Heisenberg network of six spins with a staggered mode

With Pauli matrices X, Y, Z, and no cut-off on the quanta, whose energy is the unit,
H = h + a†a + gV(a + a†), g = 0.4,
h = 0.5(X₁X₂ + Y₁Y₂ + Z₁Z₂ + X₁X₆ + Y₁Y₆ + Z₁Z₆ + X₂X₃ + Y₂Y₃ + Z₂Z₃ + X₃X₄ + Y₃Y₄ + Z₃Z₄ + X₃X₅ + Y₃Y₅ + Z₃Z₅ + X₃X₆ + Y₃Y₆ + Z₃Z₆ + X₄X₅ + Y₄Y₅ + Z₄Z₅ + X₅X₆ + Y₅Y₆ + Z₅Z₆),
V = Z₁ − Z₂ + Z₃ − Z₄ + Z₅ − Z₆.
Enclose the lowest energy E.

Bounds are rounded outwards (lower ones down, upper ones up). Gaps come from the printed numbers.

h has the lowest level −5.826. With |A|² = A†A, dropping |a + gV|² leaves h − 0.16V² ≥ −9.907, where
V² = 6 − 2(Z₁Z₂ − Z₁Z₃ + Z₁Z₄ − Z₁Z₅ + Z₁Z₆ + Z₂Z₃ − Z₂Z₄ + Z₂Z₅ − Z₂Z₆ + Z₃Z₄ − Z₃Z₅ + Z₃Z₆ + Z₄Z₅ − Z₄Z₆ + Z₅Z₆).
The bound ignores the commutators
C = [h, V] = 2i(X₁Y₂ − Y₁X₂ + X₁Y₆ − Y₁X₆ − X₂Y₃ + Y₂X₃ + X₃Y₄ − Y₃X₄ + X₃Y₆ − Y₃X₆ − X₄Y₅ + Y₄X₅ + X₅Y₆ − Y₅X₆),
D = [V, C] = −8(X₁X₂ + Y₁Y₂ + X₁X₆ + Y₁Y₆ + X₂X₃ + Y₂Y₃ + X₃X₄ + Y₃Y₄ + X₃X₆ + Y₃Y₆ + X₄X₅ + Y₄Y₅ + X₅X₆ + Y₅Y₆),
C†C = 56 − 8(Z₁Z₂ − X₁X₅ − Y₁Y₅ + Z₁Z₆ + Z₂Z₃ − X₂X₄ − Y₂Y₄ + Z₃Z₄ + Z₃Z₆ + Z₄Z₅ + Z₅Z₆) + 16(X₁X₃ + Y₁Y₃ + X₂X₆ + Y₂Y₆ + X₃X₅ + Y₃Y₅ + X₄X₆ + Y₄Y₆) + 8(X₁Y₂X₃Y₄ − X₁Y₂Y₃X₄ − Y₁X₂X₃Y₄ + Y₁X₂Y₃X₄ − X₁X₂Y₃Y₆ − X₁Y₂Y₃X₆ − Y₁X₂X₃Y₆ − Y₁Y₂X₃X₆ − X₁Y₂X₄Y₅ + X₁Y₂Y₄X₅ + Y₁X₂X₄Y₅ − Y₁X₂Y₄X₅ + X₁Y₂X₅Y₆ − X₁Y₂Y₅X₆ − Y₁X₂X₅Y₆ + Y₁X₂Y₅X₆ + X₁X₃Y₄Y₆ − X₁Y₃X₄Y₆ − Y₁X₃Y₄X₆ + Y₁Y₃X₄X₆ − X₁X₄Y₅Y₆ + X₁Y₄X₅Y₆ + Y₁X₄Y₅X₆ − Y₁Y₄X₅X₆ + X₂Y₃X₄Y₅ − X₂Y₃Y₄X₅ − Y₂X₃X₄Y₅ + Y₂X₃Y₄X₅ − X₂Y₃X₅Y₆ + X₂Y₃Y₅X₆ + Y₂X₃X₅Y₆ − Y₂X₃Y₅X₆ − X₃X₄Y₅Y₆ − X₃Y₄Y₅X₆ − Y₃X₄X₅Y₆ − Y₃Y₄X₅X₆) + 16(X₁Y₂X₃Y₆ + Y₁X₂Y₃X₆ + X₃Y₄X₅Y₆ + Y₃X₄Y₅X₆).

Eigenstates have ⟨[H, Va]⟩ = ⟨(C − V)a − gV²⟩ = 0. Adding cg times this and its adjoint turns the square into |a + g(1 − c)V − gcC|², and leaves h − g²[(1 + c²)V² − c(1 − c)D + c²C†C]. Its lowest level, a lower bound on E for any c, is at least −9.747 at c = 0.03, −9.668 at 0.05, −9.567 at 0.1, −9.786 at 0.15 and −10.273 at 0.2 (near the best of eleven values tried, 30 ms in all). For c = 0.1 the operator is
h − 0.1616V² + 0.0144D − 0.0016C†C.

The adiabatic bound works with the coordinate q = (a + a†)/2 instead. The zero-point energy of an oscillator of frequency κ gives a†a ≥ (1 − κ²)q² − (1 − κ)/2, and what is left can be minimized at each q. The lowest level of h + 0.8qV is concave in q, so it lies above its chords, and its slope is at most 4.8 in size. At q = 0, ±0.4, …, ±2.8 it is at least −5.826, −6.643, −8.132, −9.803, −11.557, −13.356, −15.185, −17.034. With κ = 0.05 the worst piece is −4.211 − 4.5725q + 0.9975q² − 0.475, at q ≈ 2.292, so E ≥ −9.927. A finer and wider grid gives −9.924 at κ = 0.05, and a coherent state at q = 2.3 gives E ≤ −9.435.

Ritz gives −6.723 with 1 quantum, −7.420 with 2, −8.430 with 4, −9.266 with 8 and −9.45165 with 16. From below, E ≥ x if every 64×64 pivot Fₙ = h + n − x − (n + 1)g²VFₙ₊₁⁻¹V is positive, where a completed square shows Fₙ ≥ n/2 for large n. With that and Ritz at 42 quanta, E is in [−9.4520171, −9.4520169] (0.2 s). Relative to the shift from h's level (≈ 3.63) the gaps are 13% (square), 3.2% (commutator) and 13% (adiabatic).

uncertified means | h | V² | D | C†C
lowest level at c = 0 | −4.98 | 30.80 | 38.23 | 49.39
at c = 0.1 | −4.51 | 33.19 | 27.67 | 59.81
Ritz state, with ⟨a†a⟩ ≈ 5.2 | −4.20 | 33.76 | 22.10 | 110.38

As g varies, with the lower bounds on the left:
g | square | commutator (c) | adiabatic (κ) | E | coherent state
0.1 | −6.014 | −5.944 (0.2) | −5.944 (0.8) | [−5.898, −5.897] | −5.825
0.2 | −6.639 | −6.380 (0.2) | −6.427 (0.3) | [−6.205, −6.204] | −6.003
0.3 | −7.875 | −7.487 (0.15) | −7.720 (0.1) | [−7.286, −7.285] | −7.242
0.4 | −9.907 | −9.567 (0.1) | −9.924 (0.05) | [−9.453, −9.452] | −9.435
0.6 | −16.541 | −16.361 (0.05) | −16.811 (0) | [−16.316, −16.315] | −16.307
0.8 | −26.376 | −26.276 (0.03) | −26.750 (0) | [−26.252, −26.251] | −26.248